Order of two Bloch levels at k = (1/2, 1/2, 0) in a body-centred orthorhombic lattice with space group Imm2

A particle in the infinite continuum has H = −∇² + V, with

V = −0.5 C₁ + 0.3 C₂ − 0.6 C₃
C₁ = cos x cos y
C₂ = cos x sin z
C₃ = cos 2x cos y cos z

The coordinates are the phases bᵢ·r of the conventional cell's reciprocal basis, so ∇² = ∂x² + 1.5∂y² + 2∂z², with energies in units of ħ²b₁²/2m. Reciprocal vectors G = (h, j, l) have integer entries with h + j + l even, and |G|² = h² + 1.5j² + 2l².

At Bloch vector k = (1/2, 1/2, 0), sector A is odd under (x, y, z) → (−x, −y, z). Sector B is even under (−x, −y, z). Bound their lowest levels, E_A and E_B, and Δ = E_B − E_A.

Bounds are rounded outwards (lower ones down, upper ones up), and each term in a sum's upper bound is rounded up. Percentages, and bounds on Δ for this V, come from the printed numbers.

Term by term V ≥ −(0.5×1 + 0.3×1 + 0.6×1) = −1.4, and subdividing the cell proves V ≥ v = −1.18.

Sector A has symmetrized waves of kinetic energy 0.625, 2.625, 2.625, …, of which ten are needed.

function | kinetic energy t | mean square
f₁ = sin(x/2 + y/2) | 0.625 | 1/2
f₂ = sin(3x/2 − y/2) | 2.625 | 1/2
f₃ = sin(x/2 − y/2) sin z | 2.625 | 1/4
f₄ = sin(x/2 − 3y/2) | 3.625 | 1/2
f₅ = sin(3x/2 + y/2) sin z | 4.625 | 1/4
f₆ = sin(3x/2 + y/2) cos z | 4.625 | 1/4
f₇ = sin(3x/2 + 3y/2) | 5.625 | 1/2
f₈ = sin(3x/2 − 3y/2) cos z | 7.625 | 1/4
f₉ = sin(5x/2 − y/2) cos z | 8.625 | 1/4
f₁₀ = sin(5x/2 + 3y/2) cos z | 11.625 | 1/4

C₁f₁ = −(1/4) f₁ + (1/4) f₂ − (1/4) f₄ + (1/4) f₇
C₂f₁ = −(1/2) f₃ + (1/2) f₅
C₃f₁ = −(1/4) f₆ − (1/4) f₈ + (1/4) f₉ + (1/4) f₁₀
Vf₁ = 0.125 f₁ − 0.125 f₂ − 0.15 f₃ + 0.125 f₄ + 0.15 f₅ + 0.15 f₆ − 0.125 f₇ + 0.15 f₈ − 0.15 f₉ − 0.15 f₁₀

So f₁ has energy θ = 0.625 + 0.125 = 0.75, and squared couplings (after normalization) w₂ = 0.125² = 0.015625, w₃ = 0.15²/2 = 0.01125, w₄ = 0.125² = 0.015625, w₅ = 0.15²/2 = 0.01125, w₆ = 0.15²/2 = 0.01125, w₇ = 0.125² = 0.015625, w₈ = 0.15²/2 = 0.01125, w₉ = 0.15²/2 = 0.01125 and w₁₀ = 0.15²/2 = 0.01125. Orthogonal to f₁, H ≥ t + v ≥ 2.625 − 1.18 = 1.445. By the Schur complement, any E below 1.445 with Σ w/(t + v − E) ≤ θ − E is a lower bound. At E = 0.688 the sum is 0.026875/0.757 + 0.015625/1.757 + 0.0225/2.757 + 0.015625/3.757 + 0.01125/5.757 + 0.01125/6.757 + 0.01125/9.757 ≤ 0.0356 + 0.0089 + 0.0082 + 0.0042 + 0.0020 + 0.0017 + 0.0012 = 0.0618, and θ − E = 0.062, so E_A ≥ 0.688. Temple's inequality, with variance Σw = 0.114375 and the second level at least 1.445, gives 0.75 − 0.114375/0.695 ≥ 0.585. V averages 0 in f₂, so f₁ + u f₂ has energy (0.75 − 0.25 u + 2.625 u²)/(1 + u²), and u = 0.066 gives E_A ≤ 0.742.

Sector B starts at t = 0.625, 2.625, 2.625, …, of which ten are needed.

function | t | mean square
g₁ = cos(x/2 + y/2) | 0.625 | 1/2
g₂ = cos(3x/2 − y/2) | 2.625 | 1/2
g₃ = cos(x/2 − y/2) sin z | 2.625 | 1/4
g₄ = cos(x/2 − 3y/2) | 3.625 | 1/2
g₅ = cos(3x/2 + y/2) cos z | 4.625 | 1/4
g₆ = cos(3x/2 + y/2) sin z | 4.625 | 1/4
g₇ = cos(3x/2 + 3y/2) | 5.625 | 1/2
g₈ = cos(3x/2 − 3y/2) cos z | 7.625 | 1/4
g₉ = cos(5x/2 − y/2) cos z | 8.625 | 1/4
g₁₀ = cos(5x/2 + 3y/2) cos z | 11.625 | 1/4

C₁g₁ = (1/4) g₁ + (1/4) g₂ + (1/4) g₄ + (1/4) g₇
C₂g₁ = (1/2) g₃ + (1/2) g₆
C₃g₁ = (1/4) g₅ + (1/4) g₈ + (1/4) g₉ + (1/4) g₁₀
Vg₁ = −0.125 g₁ − 0.125 g₂ + 0.15 g₃ − 0.125 g₄ − 0.15 g₅ + 0.15 g₆ − 0.125 g₇ − 0.15 g₈ − 0.15 g₉ − 0.15 g₁₀

Here θ = 0.625 − 0.125 = 0.5, and w₂ = 0.125² = 0.015625, w₃ = 0.15²/2 = 0.01125, w₄ = 0.125² = 0.015625, w₅ = 0.15²/2 = 0.01125, w₆ = 0.15²/2 = 0.01125, w₇ = 0.125² = 0.015625, w₈ = 0.15²/2 = 0.01125, w₉ = 0.15²/2 = 0.01125 and w₁₀ = 0.15²/2 = 0.01125. E must stay below 2.625 − 1.18 = 1.445. At E = 0.448 the sum is 0.026875/0.997 + 0.015625/1.997 + 0.0225/2.997 + 0.015625/3.997 + 0.01125/5.997 + 0.01125/6.997 + 0.01125/9.997 ≤ 0.0270 + 0.0079 + 0.0076 + 0.0040 + 0.0019 + 0.0017 + 0.0012 = 0.0513, and θ − E = 0.052, so E_B ≥ 0.448. Temple's inequality, with variance Σw = 0.114375, gives 0.5 − 0.114375/0.945 ≥ 0.378. V averages 0 in g₂, so g₁ + u g₂ has energy (0.5 − 0.25 u + 2.625 u²)/(1 + u²), and u = 0.059 gives E_B ≤ 0.493.

So far −0.294 ≤ Δ ≤ −0.195, which already puts B lower. Now let P project on a sector's n functions of least kinetic energy, listed above or not. Ritz's upper bound ignores the rest. Schur's lower bound keeps the couplings to them, but lowers V to −1.18 among them. Aronszajn's lowers W = V + 1.18 ≥ 0 to WP(PWP)⁻¹PW, and also bounds the second level, which Temple's inequality needs.

sector | n | Ritz (upper) | Schur | Aronszajn | Temple | (upper − best lower)/splitting | time
A | 1 | 0.750 | 0.688 | 0.691 | 0.585 | 23% | 5 ms
A | 4 | 0.737 | 0.712 | 0.712 | 0.685 | 9.9% | 5 ms
A | 10 | 0.7237 | 0.7190 | 0.7190 | 0.7055 | 1.9% | 6 ms
A | 28 | 0.719772 | 0.719740 | 0.719740 | 0.719529 | 0.013% | 9 ms
A | 63 | 0.7197447 | 0.7197431 | 0.7197431 | 0.7197255 | 0.00063% | 17 ms
B | 1 | 0.500 | 0.449 | 0.451 | 0.378 | 19% | 4 ms
B | 4 | 0.487 | 0.460 | 0.461 | 0.437 | 10% | 5 ms
B | 10 | 0.4718 | 0.4666 | 0.4667 | 0.4522 | 2.0% | 5 ms
B | 28 | 0.467329 | 0.467291 | 0.467291 | 0.467052 | 0.015% | 8 ms
B | 63 | 0.4672955 | 0.4672937 | 0.4672937 | 0.4672755 | 0.00071% | 16 ms

Hence −0.2524510 ≤ Δ ≤ −0.2524476, and B is lower. Among all the levels at this k (uncertified), E_A is band 2 and E_B is band 1.

First-order perturbation theory gives Δ = −0.25. Second order gives 0.75 − 0.026875/2 − 0.015625/3 − 0.0225/4 − 0.015625/5 − 0.01125/7 − 0.01125/8 − 0.01125/11 ≈ 0.718568 for A, which is provably too low, by about 0.47% of |Δ|. For B it gives 0.5 − 0.026875/2 − 0.015625/3 − 0.0225/4 − 0.015625/5 − 0.01125/7 − 0.01125/8 − 0.01125/11 ≈ 0.468568, which is provably too high, by about 0.50% of |Δ|.

By Hellmann–Feynman, ⟨C⟩ is a level's slope in that term's amplitude. The means in the converged states are uncertified, and the last column is proved.

term | mean in f₁ | in state A | in g₁ | in state B | Δ without the term
C₁ | −1/4 | −0.19 | 1/4 | 0.32 | [−0.000001, 0.000001]
C₂ | 0 | −0.05 | 0 | −0.06 | [−0.251, −0.250]
C₃ | 0 | 0.02 | 0 | 0.02 | [−0.252, −0.251]